The order of the low levels of two electrons on four charges 3/2 (line with spacings R, 2R and R, R = 1.5 bohr)

Two electrons move in the continuum around fixed point charges: X(1), X(2), X(3) and X(4) lie on a line in that order, with spacings R, 2R and R, where R = 1.5. In atomic units Ĥ = h₁ + h₂ + 1/r₁₂, with h = −∇²/2 − (3/2)/r_X(1) − (3/2)/r_X(2) − (3/2)/r_X(3) − (3/2)/r_X(4). Energies omit the Coulomb energy among the centres, 2·(9/4)/1.5 + (9/4)/3 + 2·(9/4)/4.5 + (9/4)/6 = 5.125. The point group is D∞h, of whose rotations about the z axis only multiples of 45° are used to sort the states. Levels are numbered 1¹Σg⁺, 2¹Σg⁺, … in each sector. How much of their order can be proved?

Bounds are rounded outwards (lower ones down, upper ones up). Gaps come from the printed numbers.

The states of h below −0.91 are counted by the eigenvalues above 1 of its Birman–Schwinger kernel. Expanding that in 1540 Sturmians, with a bound on the rest, shows that eigenvalue number 24 is at most 0.986, so there are only 23: 5×σg + 4×σu + 3×πu + 2×πg + δg + δu. Gaussian orbitals |i⟩ approximate those, and πg + σg + πu more allow for correlation. Bounds on their residuals prove h ≥ Σ eᵢ|i⟩⟨i| − 0.91(1 − P), where P projects on all 28. These are the main ones used below, with their radius about the centre of charge, their mean inverse distance from each kind of centre (which shows where they sit) and their e:

orbital | √⟨r²⟩ | ⟨1/r_X(1)⟩ | ⟨1/r_X(2)⟩ | e
1σg | 2.22 | 0.60 | 0.83 | −3.0908
1σu | 2.34 | 0.64 | 0.82 | −3.0483
2σg | 2.61 | 0.70 | 0.58 | −2.3321
2σu | 2.78 | 0.73 | 0.67 | −2.1812
1πu | 2.5 | 0.34 | 0.46 | −1.7030
3σg | 2.8 | 0.35 | 0.55 | −1.5404

Without repulsion a configuration has its bare energy, the sum of its e. A state with an electron outside P is only known to lie above −3.0908 − 0.91 = −4.0008, a ceiling on every bound from these orbitals. Bazley's projection restores part of the repulsion: by Cauchy–Schwarz, 1/r₁₂ is at least the operator that is (Q r₁₂ Q)⁻¹ on a set Q of configurations and 0 elsewhere, so that replacement lowers every level. Here Q holds all 784 products, and the true Ĥ in the same space gives upper bounds (34 s). Each gap is relative to the level's distance below the one-electron ion at −3.090.

level | leading configuration (uncertified) | its bare energy | lower | upper | gap
1¹Σg⁺ | (1σg)² 56% | −3.0908 − 3.0908 = −6.1816 | −5.890 | −5.885 | 0.18%
1³Σu⁺ | 1σg 1σu 99% | −3.0908 − 3.0483 = −6.1391 | −5.887 | −5.883 | 0.14%
1¹Σu⁺ | 1σg 1σu 88% | −3.0908 − 3.0483 = −6.1391 | −5.374 | −5.301 | 3.3%
2¹Σg⁺ | (1σu)² 50% | −3.0483 − 3.0483 = −6.0966 | −5.366 | −5.291 | 3.4%
1³Σg⁺ | 1σg 2σg 76% | −3.0908 − 2.3321 = −5.4229 | −5.121 | −5.115 | 0.30%
2¹Σu⁺ | 1σu 2σg 54% | −3.0483 − 2.3321 = −5.3804 | −5.082 | −5.068 | 0.71%
2³Σu⁺ | 1σu 2σg 67% | −3.0483 − 2.3321 = −5.3804 | −5.075 | −5.067 | 0.40%
3¹Σg⁺ | 1σg 2σg 60% | −3.0908 − 2.3321 = −5.4229 | −5.068 | −5.053 | 0.76%
3³Σu⁺ | 1σg 2σu 67% | −3.0908 − 2.1812 = −5.2720 | −4.809 | −4.773 | 2.1%
2³Σg⁺ | 1σu 2σu 74% | −3.0483 − 2.1812 = −5.2295 | −4.785 | −4.750 | 2.1%
3¹Σu⁺ | 1σg 2σu 44% | −3.0908 − 2.1812 = −5.2720 | −4.564 | −4.452 | 8.2%
4¹Σg⁺ | 1σu 2σu 43% | −3.0483 − 2.1812 = −5.2295 | −4.561 | −4.459 | 7.5%
1³Πu | 1σg 1πu 79% | −3.0908 − 1.7030 = −4.7938 | −4.485 | −4.479 | 0.43%
1¹Πu | 1σg 1πu 73% | −3.0908 − 1.7030 = −4.7938 | −4.470 | −4.464 | 0.44%
1¹Πg | 1σu 1πu 65% | −3.0483 − 1.7030 = −4.7513 | −4.464 | −4.459 | 0.37%
1³Πg | 1σu 1πu 69% | −3.0483 − 1.7030 = −4.7513 | −4.457 | −4.452 | 0.37%
5¹Σg⁺ | (2σg)² 61% | −2.3321 − 2.3321 = −4.6642 | −4.327 | −4.306 | 1.7%
3³Σg⁺ | 1σg 3σg 86% | −3.0908 − 1.5404 = −4.6312 | −4.303 | −4.286 | 1.4%
4³Σu⁺ | 1σu 3σg 81% | −3.0483 − 1.5404 = −4.5887 | −4.273 | −4.257 | 1.4%
5³Σu⁺ | 2σg 2σu 97% | −2.3321 − 2.1812 = −4.5133 | −4.265 | −4.255 | 0.86%

The same calculation puts every other level at −4.248 or above, so exactly 8·1 + 2·2 + 8·3 + 2·6 = 48 states lie lower, counting each level's spin and spatial degeneracy. The proved order is {1¹Σg⁺, 1³Σu⁺} < {1¹Σu⁺, 2¹Σg⁺} < 1³Σg⁺ < {2¹Σu⁺, 2³Σu⁺, 3¹Σg⁺} < {3³Σu⁺, 2³Σg⁺} < {3¹Σu⁺, 4¹Σg⁺, 1³Πu, 1¹Πu, 1¹Πg, 1³Πg} < 5¹Σg⁺ < 3³Σg⁺ < {4³Σu⁺, 5³Σu⁺}, with chains of overlapping enclosures in braces. Within braces, 4¹Σg⁺, 1¹Πu and 1¹Πg lie below 1³Πg; 1³Πu lies below 1¹Πu and 1¹Πg.

Separate Temple–Lehmann bounds with correlated Gaussians narrow 1¹Σg⁺ to [−5.8859381, −5.8859210], 1³Σu⁺ to [−5.88374965, −5.88374401] and 1¹Σu⁺ to [−5.316175, −5.316039]. That sharpens the order to 1¹Σg⁺ < 1³Σu⁺ < {2¹Σg⁺, 1¹Σu⁺} < 1³Σg⁺ < {2¹Σu⁺, 2³Σu⁺, 3¹Σg⁺} < {3³Σu⁺, 2³Σg⁺} < {3¹Σu⁺, 4¹Σg⁺, 1³Πu, 1¹Πu, 1¹Πg, 1³Πg} < 5¹Σg⁺ < 3³Σg⁺ < {4³Σu⁺, 5³Σu⁺}. Within braces, 4¹Σg⁺, 1¹Πu and 1¹Πg lie below 1³Πg; 1³Πu lies below 1¹Πu and 1¹Πg.

Where one configuration makes up at least half of both a triplet and a singlet of the same symmetry, the best of these enclosures test Hund's rule. The means are those of the pure configuration in each spin:

configuration | levels | ⟨r₁₂⟩ | ⟨1/r₁₂⟩ | singlet − triplet | lower level
1σg 1σu | 1³Σu⁺, 1¹Σu⁺ | 4.15, 1.42 | 0.260, 0.938 | [0.56756901, 0.56771065] | triplet
1σg 2σg | 1³Σg⁺, 3¹Σg⁺ | 3.15, 2.83 | 0.400, 0.624 | [0.047, 0.068] | triplet
1σu 2σg | 2³Σu⁺, 2¹Σu⁺ | 3.29, 2.80 | 0.413, 0.612 | [−0.015, 0.007] | undecided
1σg 1πu | 1³Πu, 1¹Πu | 3.18, 2.99 | 0.383, 0.447 | [0.009, 0.021] | triplet
1σu 1πu | 1³Πg, 1¹Πg | 3.19, 3.13 | 0.383, 0.430 | [−0.012, −0.002] | singlet